Cluster expansion of a lattice gas on the square lattice: how to share the energy among clusters

The infinite square lattice consists of the integer points (x, y), with metric R² = x² + y². Each site has an occupation n = 0 or 1, and H = Σ V nᵢnⱼ + Σ W nᵢnⱼnₖ − Σ μ nᵢ, counting each pair once, with couplings labelled by symmetry class. W₁ acts on every image of the right triangle (0,0), (1,0), (0,1) (4 per site). W₂ acts on every image of the straight row (0,0), (1,0), (2,0) (2 per site).

class | R² | example | pairs per site
1 | 1 | (0,0) to (1,0) | 2
2 | 2 | (0,0) to (1,1) | 2
3 | 4 | (0,0) to (2,0) | 2

Bound the ground-state energy per site, E₀, for (V₁, V₂, V₃, W₁, W₂, μ) = (6, 6, 5, 3, −2, 29), (4, 3, −1, −1, 1, 2) and (4, 2, −2, 1, −1, 19).

With spatial averages θ = ⟨n⟩, P = ⟨nᵢnⱼ⟩ and T = ⟨nᵢnⱼnₖ⟩, the energy per site is E = 2V₁P₁ + 2V₂P₂ + 2V₃P₃ + 4W₁T₁ + 2W₂T₂ − μθ. If a cluster's energy ε averages to E over its symmetry images, then E₀ ≥ min ε. Equal shares divide each coefficient by the number of such terms in the cluster. Optimized shares, from a linear program, move weight between terms that are congruent under the lattice's symmetries. Consistent marginals also allow differences of congruent products that are not in H, which average to zero too. Every bound is checked exactly on all states. The clusters need not be nested, and a site's letter also stands for its value.

sites | cluster | terms in θ, P₁, P₂, P₃, T₁, T₂ | states up to symmetry
5 | a (0,−1), b (−1,0), c (0,0), d (1,0), e (0,1) | 5, 4, 4, 2, 4, 2 | 12
6 | a (0,0), b (1,0), c (2,0), d (0,1), e (1,1), f (2,1) | 6, 7, 4, 2, 8, 2 | 24
9 | a (0,0), b (1,0), c (2,0), d (0,1), e (1,1), f (2,1), g (0,2), k (1,2), l (2,2) | 9, 12, 8, 6, 16, 6 | 102
10 | a (−1,0), b (0,0), c (1,0), d (2,0), e (3,0), f (−1,1), g (0,1), k (1,1), l (2,1), m (3,1) | 10, 13, 8, 6, 16, 6 | 288
13 | a (1,−1), b (0,0), c (1,0), d (2,0), e (−1,1), f (0,1), g (1,1), k (2,1), l (3,1), m (0,2), o (1,2), p (2,2), r (1,3) | 13, 16, 16, 10, 24, 10 | 1236

The 6-site cluster can be checked by hand. The table below lists its states up to symmetry, with their sums of the terms in θ, P₁, P₂, P₃, T₁, T₂, and their energies.
For (6, 6, 5, 3, −2, 29), equal shares for (θ, P₁, P₂, P₃, T₁, T₂) are (−29/6, 12/7, 3, 5, 3/2, −2), which gives ε₁ ≥ −137/14. Adding (1/3)(a + c + d + f) − (2/3)(b + e) + (11/14)(ab + bc + de + ef) − (12/7)(ad + cf) + (2/7)be, which averages to 0, gives ε₁′ ≥ −9.
For (4, 3, −1, −1, 1, 2), equal shares are (−1/3, 8/7, 3/2, −1, −1/2, 1), which gives ε₂ ≥ −5/3. Adding (1/3)(a + c + d + f) − (2/3)(b + e), which averages to 0, gives ε₂′ ≥ −1.
For (4, 2, −2, 1, −1, 19), equal shares are (−19/6, 8/7, 1, −2, 1/2, −1), which gives ε₃ ≥ −302/21. Adding (89/336)(a + c + d + f) − (89/168)(b + e) − (29/56)(ab + bc + de + ef) + (29/28)(ad + cf) + (25/112)(abd + ade + bcf + cef) − (25/112)(abe + bce + bde + bef), which averages to 0, gives ε₃′ ≥ −45/4.

abcdef | sums of its terms | 42ε₁ | 2ε₁′ | 42ε₂ | 14ε₂′ | 42ε₃ | 112ε₃′
000000 | 0, 0, 0, 0, 0, 0 | 0 | 0 | 0 | 0 | 0 | 0
000001 | 1, 0, 0, 0, 0, 0 | −203 | −9 | −14 | 0 | −133 | −325
000010 | 1, 0, 0, 0, 0, 0 | −203 | −11 | −14 | −14 | −133 | −414
000011 | 2, 1, 0, 0, 0, 0 | −334 | −15 | 20 | 2 | −218 | −669
000101 | 2, 0, 0, 1, 0, 0 | −196 | −8 | −70 | −14 | −350 | −874
000111 | 3, 2, 0, 1, 0, 1 | −339 | −13 | 54 | 18 | −429 | −1260
001001 | 2, 1, 0, 0, 0, 0 | −334 | −18 | 20 | 16 | −218 | −406
001010 | 2, 0, 1, 0, 0, 0 | −280 | −14 | 35 | 7 | −224 | −627
001011 | 3, 2, 1, 0, 1, 0 | −276 | −15 | 96 | 32 | −240 | −557
001100 | 2, 0, 0, 0, 0, 0 | −406 | −18 | −28 | 0 | −266 | −650
001101 | 3, 1, 0, 1, 0, 0 | −327 | −17 | −36 | 2 | −435 | −955
001110 | 3, 1, 1, 0, 0, 0 | −411 | −18 | 69 | 23 | −309 | −882
001111 | 4, 3, 1, 1, 1, 1 | −281 | −13 | 130 | 48 | −451 | −1148
010010 | 2, 1, 0, 0, 0, 0 | −334 | −18 | 20 | −12 | −218 | −700
010011 | 3, 2, 1, 0, 1, 0 | −276 | −13 | 96 | 18 | −240 | −812
010101 | 3, 0, 2, 1, 0, 0 | −147 | −7 | 42 | 14 | −399 | −1064
010111 | 4, 3, 2, 1, 2, 1 | −92 | −2 | 172 | 48 | −388 | −1260
011011 | 4, 4, 2, 0, 4, 0 | −20 | −2 | 178 | 50 | −172 | −518
011101 | 4, 2, 2, 1, 1, 0 | −143 | −8 | 103 | 39 | −415 | −994
011110 | 4, 3, 2, 0, 2, 0 | −218 | −8 | 172 | 48 | −262 | −924
011111 | 5, 5, 3, 1, 5, 1 | 164 | 9 | 254 | 80 | −320 | −966
101101 | 4, 2, 0, 2, 0, 0 | −248 | −16 | −44 | 4 | −604 | −1260
101111 | 5, 4, 2, 2, 2, 1 | −13 | −3 | 164 | 64 | −557 | −1260
111111 | 6, 7, 4, 2, 8, 2 | 546 | 26 | 336 | 112 | −378 | −1008

For (6, 6, 5, 3, −2, 29), take particles only where 2x − y ≡ 0, 1 mod 5 (5-site √5×√5 cell). Its moments (θ, P₁, P₂, P₃, T₁, T₂) are (2/5, 1/10, 1/10, 1/10, 0, 0), so E₀ ≤ −41/5. The table gives a lowest state of each cluster under equal shares, and its lower bounds. Gaps, in brackets, are relative to the ordering energy (a uniformly random configuration’s energy minus this one’s), −5 + 41/5 = 16/5. An entry “same” repeats the bound to its left.

sites | lowest state | equal | optimized | marginals
5 | 00011 | −43/5 (13%) | same | same
6 | 001110 | −137/14 (50%) | −9 (25%) | same
9 | 001001110 | −169/18 (37%) | −173/21 (1.2%) | −41/5
10 | 0000111001 | −634/65 (49%) | −9 (25%) | same
13 | 1001110010101 | −617/52 (115%) | −41/5 | same

So E₀ = −41/5. On 6 sites equal shares pick 001110, which, averaged over the cluster's symmetries, gives ⟨ad⟩ = 0 but ⟨ab⟩ = 1/4, although these are congruent. On 9 sites optimized shares still allow 000011100 (2/7), 001000110 (2/21), 001001110 (2/7), 001100010 (4/21), 001101100 (1/21) and 001110001 (2/21), which give ⟨aef⟩ = 5/84 but ⟨abf⟩ = 1/14.

For (4, 3, −1, −1, 1, 2), take particles only at (0,0), with periods (2,0), (0,2) (4-site 2×2 cell). Its moments are (1/4, 0, 0, 1/4, 0, 0), so E₀ ≤ −1. Gaps, in brackets, are relative to the ordering energy, 7/4 + 1 = 11/4. Consistent marginals gain nothing over optimized shares on these clusters.

sites | lowest state | equal | optimized
5 | 01010 | −9/5 (29%) | −4/3 (12%)
6 | 000101 | −5/3 (24%) | −1
9 | 101000101 | −20/9 (44%) | −1
10 | 0000010101 | −19/15 (9.7%) | −1
13 | 1000101010001 | −102/65 (21%) | −1

So E₀ = −1. On 5 sites equal shares pick 01010, which gives ⟨c⟩ = 0 but ⟨a⟩ = 1/2.

For (4, 2, −2, 1, −1, 19), take vacancies only at (0,0), with periods (2,0), (0,2) (4-site 2×2 cell). Its moments are (3/4, 1/2, 1/2, 3/4, 1/4, 1/2), so E₀ ≤ −45/4. Gaps, in brackets, are relative to the ordering energy, −29/4 + 45/4 = 4. Consistent marginals gain nothing over optimized shares on these clusters.

sites | lowest state | equal | optimized
5 | 11011 | −76/5 (99%) | −12 (19%)
6 | 101101 | −302/21 (78%) | −45/4
9 | 101101101 | −14 (69%) | −45/4
10 | 1010111111 | −2384/195 (24%) | −45/4
13 | 1101101011011 | −868/65 (53%) | −45/4

So E₀ = −45/4.

The linear programs for the two largest clusters took 0.2 s on 10 sites and 0.7 s on 13 sites.